Grand potential of free fermions on the kagome lattice with two types of bond at T = 1

The infinite kagome lattice has sites A, B and C in each cell (r₁,r₂). With a bare letter meaning cell 0, the bonds of type 1 are the translates of A–B, A–B(−1,0), A–C, A–C(0,−1) and B–C; those of type 2 are the translates of B–C(1,−1). Spinless fermions hop with the one-particle matrix h, whose elements are −1 on type 1 and −2 on type 2, at zero chemical potential. With Boltzmann's constant 1, bound W = −T ln 2 − Ω, where Ω is the grand potential per site.

Bounds are rounded outwards (lower ones down, upper ones up), and the gaps between them come from the printed numbers.

Over h's eigenvalues ε, Ω = ⟨ε⟩/2 − T⟨ln 2cosh(ε/2T)⟩. So W is the mean of g(x) = ln cosh((1/2)√x) over the spectrum of x = h². As a sum of T ln(1 + x/ν²) over Matsubara frequencies ν, g has derivatives of alternating sign. The largest absolute row sum of h is 5, so x ≤ 25.

Summing the squares in a row of hᵏ gives the diagonal of h²ᵏ.
At A, h²: 4×1² = 4; h⁴: 4² + 4×2² + 8×1² = 40; h⁶: 4×10² + 6² + 10×3² + 4×2² + 8×1² = 550; h⁸: 40² + 2×32² + 2×28² + 2×25² + 2×20² + 4×15² + 2×10² + 2×9² + 6×6² + 2×5² + 4×4² + 10×2² + 6×1² = 8904.
At B and C, h²: 2² + 3×1² = 7; h⁴: 7² + 4×2² + 8×1² = 73; h⁶: 20² + 13² + 2×10² + 6² + 4² + 10×3² + 5×2² + 6×1² = 937; h⁸: 73² + 2×33² + 32² + 2×28² + 2×25² + 3×20² + 2×18² + 2×11² + 3×9² + 8² + 5×6² + 2×5² + 6×4² + 4×2² + 9×1² = 14097.

For k = 0, 1, …, the moments mₖ = ⟨xᵏ⟩ begin 1, 6, 62, 808, 12366, 209796, 3790912, 71236080. The means of (25 − x)xᵏ begin 19, 88, 742, 7834, 99354, 1453988.

A Gauss, Radau or Lobatto rule replaces the spectrum by a few weighted nodes with the same moments up to order K, fixing none, one or both ends of x's range as nodes. The others are the roots of a polynomial that is orthogonal under the weight which vanishes at those ends. The rule integrates a Hermite interpolant of g, whose remainder has one sign, so rules with a node at 0 give lower bounds and the others upper bounds.
K = 1: Lobatto gives (19/25) g(0) + (6/25) g(25), so W ≥ 0.435.
   Gauss gives g(6), so W ≤ 0.615.
K = 2: Radau gives (13/31) g(0) + (18/31) g(31/3), so W ≥ 0.553.
   Radau gives (361/387) g(88/19) + (26/387) g(25) ≈ 0.460 + 0.122, so W ≤ 0.582.
K = 3: Lobatto gives 0.3425 g(0) + 0.62992 g(371/44) + 0.02754 g(25) ≈ 0 + 0.51156 + 0.04995, so W ≥ 0.5615.
   Gauss, from the roots of 13x² − 218x + 502, gives 0.711813 g(2.75555) + 0.288187 g(14.0137) ≈ 0.22132 + 0.34640, so W ≤ 0.5678.
K = 4: Radau, from the roots of 251x² − 6025x + 28457, gives 0.2765 g(0) + 0.60397 g(6.4636) + 0.1195 g(17.54) ≈ 0 + 0.39486 + 0.16921, so W ≥ 0.5640.
   Radau, from the roots of 1059x² − 13925x + 23138, gives 0.5854 g(1.951) + 0.3990 g(11.20) + 0.01557 g(25) ≈ 0.13248 + 0.40489 + 0.02824, so W ≤ 0.5657.
K = 5: Lobatto, from the roots of 34707x² − 732581x + 3087278, gives 0.2584 g(0) + 0.5709 g(5.818) + 0.163577 g(15.2898) + 0.007096 g(25) ≈ 0 + 0.34181 + 0.20967 + 0.01287, so W ≥ 0.56435.
   Gauss, from the roots of 7869x³ − 218588x² + 1390201x − 1146902, gives 0.41251 g(0.96686) + 0.505047 g(8.02345) + 0.082443 g(18.788) ≈ 0.047967 + 0.394104 + 0.122604, so W ≤ 0.56468.

Gaps are relative to the last row's midpoint, W ≈ 0.565, and K = 9 is skipped.
K | W ≥ | W ≤ | gap/W
6 | 0.564499 | 0.564582 | 0.015%
7 | 0.564519 | 0.564541 | 0.0039%
8 | 0.5645294 | 0.5645348 | 0.00096%
10 | 0.56453143 | 0.56453179 | 6.4×10⁻⁵%
These rules and 20 exact moments took 0.09 s. The high-temperature series begins 3/4 − 31/96 + 101/360 − 11679/35840 ≈ 0.3818. At K = 8, knowing only x ≤ 50 gives W ≤ 0.5645372, and having no ceiling W ≤ 0.5645401, which multiply the gap by 1.4 and 2.0.

Now reverse the hopping's sign on the bond B–C and its translates.
At A, h²: 4×1² = 4; h⁴: 4² + 4×2² + 8×1² = 40; h⁶: 4×10² + 5×2² + 18×1² = 438.
At B and C, h²: 2² + 3×1² = 7; h⁴: 7² + 4×2² + 8×1² = 73; h⁶: 20² + 13² + 2×10² + 4² + 6×2² + 16×1² = 825.
The moments become 1, 6, 62, 696, 8142, 97716, …, first differing at m₃. With the same K for both models, it takes K = 3 to prove that this raises Ω, by W ≤ 0.5593 against the old bound, W ≥ 0.5615.